A donor with three different masses

The masses along x, y and z are 1, 1.25 and 10. In effective atomic units H = ½p_x² + 0.4p_y² + 0.05p_z² − 1/r. Enclose E, the second level with odd parity under x → −x, odd parity under y → −y and odd parity under z → −z, in the 3D continuum.

Bounds are rounded outwards (lower ones down, upper ones up). Gaps and percentages come from the printed numbers.

Lowering every inverse mass to 0.1 leaves a Coulomb level with n = 5, so E ≥ −1/(2·0.1·5²) ≥ −0.20000.

To prove E ≥ ε, show that H − ε has at most one negative eigenvalue. For a share t of the kinetic energy, write H − ε = [t(p² + λ²)/2 − 1/r] + W. The bracket is diagonal in the Sturmians, which are Coulomb functions with the common exponent λ and ⟨1/r⟩ = 1. Its entries are tλn − 1, with n = radial nodes + ℓ + 1, so only the first few are negative. W is a sum of squares ‖Xψ‖². Projecting each Xψ on a few Sturmians can only lower it, and leaves a finite matrix (Bazley–Fox).

Take t = 0.1, λ = 1.45 and ε = −0.10513, so that W = 0.45p_x² + 0.35p_y² + 0.000005. Drop the last term, which is positive. Let c₁ to c₅ be ψ's coefficients on (nℓ, abs(m)) = (4f, 2), (5f, 2), (6f, 2), (6h, 4), (6h, 2). The bracket is nonnegative on all others, and on these it gives
  −0.42c₁² − 0.275c₂² − 0.13c₃² − 0.13c₄² − 0.13c₅².
Projected on n ≤ 5, the term in p_x² adds
  0.8203(c₁ + (5√2/44)c₂ − (1/11)c₃ − (7√15/44)c₄ + (7√5/44)c₅)²
  + 0.4449(c₂ + (√2/3)c₃ + (√30/30)c₄ − (√10/30)c₅)²
  + 0.3263(c₃)²
  + 0.3263(c₄)²
  + 0.3263(c₅)².
The term in p_y² adds
  0.6380(c₁ + (5√2/44)c₂ − (1/11)c₃ + (7√15/44)c₄ + (7√5/44)c₅)²
  + 0.3460(c₂ + (√2/3)c₃ − (√30/30)c₄ − (√10/30)c₅)²
  + 0.2538(c₃)²
  + 0.2538(c₄)²
  + 0.2538(c₅)².
The sum has the diagonal 1.04, 0.554, 0.638, 1.03, 0.643. Eliminating c₅ down to c₁ gives the pivots 0.643, 1.03, 0.626, 0.356, 0.405. With no negative pivots, E ≥ −0.10513.

Now every square is projected on n ≤ N + 1 and ℓ ≤ max ℓ + 1. The upper bound is Rayleigh–Ritz's on n ≤ N, with its own λ, and both are checked in interval arithmetic.
N | max ℓ | functions | λ | t | lower | upper | gap/binding | seconds, given λ
5 | 4 | 2 | 1.3 | 0.097 | −0.082 | −0.031 | 1.2 | 0.05
6 | 5 | 5 | 1.2 | 0.093 | −0.067 | −0.0336 | 0.79 | 0.05
8 | 7 | 14 | 1 | 0.098 | −0.0495 | −0.0390 | 0.25 | 0.05
10 | 9 | 30 | 0.8 | 0.099 | −0.0454 | −0.0411 | 0.10 | 0.05
13 | 12 | 70 | 0.8 | 0.099 | −0.04282 | −0.04211 | 0.017 | 0.07
17 | 13 | 154 | 1 | 0.085 | −0.04257 | −0.042380 | 0.0045 | 0.1
23 | 15 | 336 | 1 | 0.084 | −0.042495 | −0.042448 | 0.0011 | 0.3
31 | 18 | 672 | 0.8 | 0.099 | −0.042479 | −0.042467 | 2.8e-4 | 1
The binding energy obeys 0.042467 ≤ −E ≤ 0.042479, and relative gaps use its lower end. The earlier lower bounds fall short of the best upper one by 371% (heaviest mass) and 148% (the worked projection).

At N = 17 and ε = −0.04257, W = 0.4575p_x² + 0.3575p_y² + 0.0075p_z² + 0.00007. Without the term in p_x², the bound is −0.091; without p_y², the bound is −0.082; without p_z², the bound is −0.0444.

Keeping only the lowest angular momenta, at N = 17 and the same λ, with t searched afresh:
max ℓ | its weight in ψ at N = 31 (uncertified) | lower | upper
3 | 0.6220 | none found | −0.0315
5 | 0.2100 | none found | −0.0372
7 | 0.1067 | −0.0463 | −0.0401
9 | 0.0429 | −0.0438 | −0.04156
11 | 0.0137 | −0.04284 | −0.04216

The best Ritz function's moments (uncertified) are ⟨1/r⟩ ≈ 0.0849, ⟨x²⟩ ≈ 90.4, ⟨y²⟩ ≈ 79.7, ⟨z²⟩ ≈ 49.5, ⟨p_x²⟩ ≈ 0.0333, ⟨p_y²⟩ ≈ 0.0381 and ⟨p_z²⟩ ≈ 0.211.

Other levels, bounded the same way:
sector | level | lower | upper | level − E ≥ | ≤
even in x, even in y, even in z | 1 | −1.00663 | −1.00641 | −0.96417 | −0.96393
even in x, even in y, odd in z | 1 | −0.421958 | −0.421917 | −0.379491 | −0.379438
even in x, odd in y, even in z | 1 | −0.201792 | −0.201772 | −0.159325 | −0.159293
odd in x, odd in y, odd in z | 1 | −0.059390 | −0.059385 | −0.016923 | −0.016906

Varying the mass along z:
mass along z | binding at least | at most
3 | 0.030454 | 0.030455
7 | 0.038731 | 0.038737
10 | 0.042467 | 0.042479
14 | 0.04594 | 0.04615